Quantum bond vibrations in an acyclic C₁₃H₁₅⁻ skeleton

In a Su–Schrieffer–Heeger model without Coulomb terms, 14 π electrons in all, each of spin ½, move on 13 carbon atoms, bonded along 1–2–3–4–5–6–7, 3–12–13, 4–9–10–11, 5–8. The one-electron matrix h has −t on each of the 12 bonds, and each t is the coordinate of its own untruncated oscillator, with the potential (t − 1)²/κ and the quantum ω. In units of an unstrained bond's hopping, κ = 0.6 and ω = 0.2. Enclose the ground energy E, counted from the free oscillators' zero-point energy.

Bounds are rounded outwards (lower ones down, upper ones up), and both terms of a bond's energy are rounded so as to lower it. The tables' gaps come from the printed numbers.

At t = 1, det(x + h) = x(x − 1)(x + 1)(x¹⁰ − 11x⁸ + 41x⁶ − 62x⁴ + 34x² − 5). The occupied Hückel levels are −2.254, −1.679, −1.474, −1.000, −0.838, −0.479, 0, which before rounding give −15.445. A Lewis structure that doubles 2–3, 4–9, 5–8, 6–7, 10–11, 12–13, at t = 1.6, gives E ≤ −6·2.6 = −15.6.

At any geometry the electrons' energy is at least −tr|X| + μ, with X = h − μ, and tr|X| ≤ tr(A + XA⁻¹X)/2 for every matrix A > 0. That is quadratic in the t's, so H lies above a set of softened harmonic oscillators. For μ = 0 and a diagonal A, each atom adds −A/2. A bond gains −ct², with c the mean of 1/A on its two atoms, and its ground energy is −c/(1 − κc) + (ω/2)(√(1 − κc) − 1).
A = 2, as in McClelland's bound, gives E ≥ −13·1 − 12(0.7143 + 0.0164) = −21.7684. Better, take A = 1.5 on the five atoms with one bond, 2.1 on the five atoms with two bonds and 2.4 on the three atoms with three bonds:
four bonds of type 1–2: c = 4/7, 1 − κc = 23/35, energy −0.8696 − 0.019
one bond of type 1–3: c = 13/24, 1 − κc = 27/40, energy −0.8025 − 0.0179
one bond of type 2–2: c = 10/21, 1 − κc = 5/7, energy −0.6667 − 0.0155
four bonds of type 2–3: c = 25/56, 1 − κc = 41/56, energy −0.6098 − 0.0145
two bonds of type 3–3: c = 5/12, 1 − κc = 3/4, energy −0.5556 − 0.0134
So E ≥ −(5·1.5 + 5·2.1 + 3·2.4)/2 − 4·0.8886 − 1·0.8204 − 1·0.6822 − 4·0.6243 − 2·0.569 = −21.2922.

From above, relaxing the bonds to t = 1 + κp, with p the bond order, moves the levels to −2.98, −2.31, −2.08, −1.52, −1.30, −0.82, 0, at an elastic cost of 3.312. From the unrounded levels, that determinant gives E ≤ −18.715, and mixing in states with one phonon and one electron–hole pair gives E ≤ −18.778 (30 ms). The unrounded levels' HOMO–LUMO gap goes from 0.479 to 0.820. The tables give upper minus lower bound relative to the upper bound's gain over Hückel, here 3.333. The choice A = |X|, with μ at the Fermi level, makes the inequality exact at one geometry. At the relaxed one its diagonal is 1.40, 1.90, 1.98, 2.06, 2.15, 1.88, 1.47, 1.33, 1.67, 1.93, 1.37, 1.90, 1.40. The first two rows are worked above, and each later bound is a separate certificate with a full matrix A.
A | E ≥ | gap
a number | −21.7684 | 90%
by number of bonds | −21.2922 | 75%
|X| with every t ≈ 1.39 | −19.744 | 29%
|X| at the relaxed geometry | −19.075 | 8.9%
optimized (20 ms) | −19.055 | 8.3%

At the relaxed geometry the comparison potential touches the true one and is convex, so for classical nuclei that geometry is the global minimum (to 10⁻⁶ in energy). The optimized A leaves frequencies of 0.59, 0.63, 0.63, 0.64, 0.67, 0.71, 0.76, 0.81, 0.81, 0.83, 0.84, 0.86 times ω. Against the determinant it loses 0.340, 4.8% of that in the potential's minimum and 95.2% in zero-point energy, while the phonon admixture gains 0.063. Uncertified:
bonds | Hückel p | relaxed t | mean t in the lower bound
1–2, 12–13 | 0.84 | 1.52 | 1.51
2–3, 3–12 | 0.49 | 1.27 | 1.27
3–4 | 0.52 | 1.32 | 1.31
4–5 | 0.39 | 1.20 | 1.21
4–9 | 0.64 | 1.41 | 1.39
5–6 | 0.41 | 1.21 | 1.21
5–8 | 0.82 | 1.52 | 1.50
6–7 | 0.91 | 1.56 | 1.55
9–10 | 0.54 | 1.29 | 1.30
10–11 | 0.82 | 1.51 | 1.50

one change | range of relaxed t | E ≥, relaxed A | E ≥, optimized A | E ≤ | gap
ω = 0.03 | as above | −18.770 | −18.769 | −18.725 | 1.3%
ω = 0.3 | as above | −19.255 | −19.213 | −18.805 | 12%
ω = 0.5 | as above | −19.614 | −19.514 | −18.852 | 19%
ω = 1 | as above | −20.511 | −20.208 | −18.946 | 36%
κ = 0.1 | 1.04 to 1.09 | −16.056 | −16.055 | −15.997 | 11%
κ = 0.2 | 1.07 to 1.18 | −16.663 | −16.660 | −16.551 | 9.9%
κ = 0.3 | 1.11 to 1.28 | −17.268 | −17.261 | −17.106 | 9.3%
κ = 1.2 | 1.35 to 2.15 | unstable | −22.627 | −22.158 | 7.0%
κ = 1.5 | 1.40 to 2.44 | unstable | −24.418 | −23.864 | 6.6%